A particle in a polyiamond of 19 triangles

·· ·· ·· ·· ▲A ·· ··
▼B ▲C ▼D ▲E ▼F ▲G ··
▲H ▼I ▲J ▼K ▲L ▼M ▲N
·· ▲O ▼P ▲Q ▼R ▲S ··

These equilateral triangles of side 1 are joined along their common edges. Bound the lowest eigenvalue λ₁ of the continuum −∇² with hard walls. How fast do the bounds converge?

Bounds are rounded outwards (lower ones down, upper ones up), and the tabulated levels μ are rounded down. Gaps and errors come from the printed numbers.

The area is 19√3/4, so Faber–Krahn gives λ₁ ≥ 2.208. Along the three lattice directions, chord lengths ℓ are at most (4, 4, 3) in J and K; (4, 3, 3) in E, F, L, M and P; (3, 3, 3) in G, Q and R. Each chord costs at least π²/ℓ², |∇ψ|² is 2/3 of the three squared derivatives' sum, and no triangle, listed or not, has a smaller Σ1/ℓ² than the first, so λ₁ ≥ (2π²/3)(1/16 + 1/16 + 1/9) ≥ 1.553.

Crouzeix–Raviart functions are linear on each triangle and match only at edge midpoints. Their lowest level μ obeys μu = 16u − 4s, where s sums u over the other edges of an edge's two triangles. By Collatz–Wielandt, the largest s/u for any positive u on the 21 inner edges bounds μ from below:

edge | u | s | s/u ≤
AF | 31 | 64 + 40 = 104 | 3.355
BC | 27 | 40 + 53 = 93 | 3.445
CD | 40 | 27 + 53 + 57 = 137 | 3.425
CI | 53 | 27 + 40 + 38 + 77 = 182 | 3.434
DE | 57 | 40 + 64 + 92 = 196 | 3.439
EF | 64 | 31 + 57 + 92 + 40 = 220 | 3.438
EK | 92 | 57 + 64 + 99 + 97 = 317 | 3.446
FG | 40 | 31 + 64 + 42 = 137 | 3.425
GM | 42 | 40 + 71 + 33 = 144 | 3.429
HI | 38 | 53 + 77 = 130 | 3.422
IJ | 77 | 53 + 38 + 99 + 75 = 265 | 3.442
JK | 99 | 92 + 77 + 75 + 97 = 341 | 3.445
JP | 75 | 77 + 99 + 35 + 45 = 256 | 3.414
KL | 97 | 92 + 99 + 71 + 72 = 334 | 3.444
LM | 71 | 42 + 97 + 72 + 33 = 244 | 3.437
LR | 72 | 97 + 71 + 44 + 34 = 246 | 3.417
MN | 33 | 42 + 71 = 113 | 3.425
OP | 35 | 75 + 45 = 120 | 3.429
PQ | 45 | 75 + 35 + 44 = 154 | 3.423
QR | 44 | 72 + 45 + 34 = 151 | 3.432
RS | 34 | 72 + 44 = 116 | 3.412

So μ ≥ 16 − 4×317/92 = 51/23, from EK. Liu's bound 1/λ₁ ≤ 1/μ + (0.1893h)² allows for what such functions miss on triangles of side h. With h = 1 it gives λ₁ ≥ 2.054. From above, take a continuous piecewise linear ψ with these values on the lattice with h = 1/2, where dots lie on the wall:

                     ·
                   ·   ·
 ·   ·   ·   ·   ·   4   ·
   ·   3   8  11  12   8   ·
     ·   9  16  19  16   8   ·
   ·   4  12  19  19  12   4   ·
 ·   ·   ·  12  16  12   ·   ·   ·
       ·   4   8   8   4   ·
     ·   ·   ·   ·   ·   ·   ·

With Σψ² = 3182 and Σψψ′ = 7831 over neighbouring pairs, λ₁ ≤ 32(9546 − 7831)/(9546 + 7831) ≤ 3.159. On finer meshes, the same two methods give:

h | edges | μ | lower | upper | gap/upper | time
1/2 | 99 | 2.60786 | 2.5483 | 3.1553 | 19% | 10 ms
1/4 | 426 | 2.7388 | 2.7221 | 2.9339 | 7.2% | 20 ms
1/8 | 1764 | 2.789704 | 2.78535 | 2.86407 | 2.7% | 40 ms
1/16 | 7176 | 2.809925 | 2.80882 | 2.83951 | 1.1% | 0.4 s (also bounding λ₂ to λ₅)

Given λ₂ ≥ 6.58 from the last mesh, Lehmann–Goerisch with 1637 quartic functions narrows this to 2.82397 ≤ λ₁ ≤ 2.82409.

Against λ₁ ≈ 2.82403, halving h divides the lower bound's error by 2.71, 2.64 and 2.54 in turn, and the upper bound's by 3.02, 2.74 and 2.59. The widest corners are 300°, where ψ grows as r^(3/5), so the factor should tend to 2^(6/5) = 2.30 rather than 4.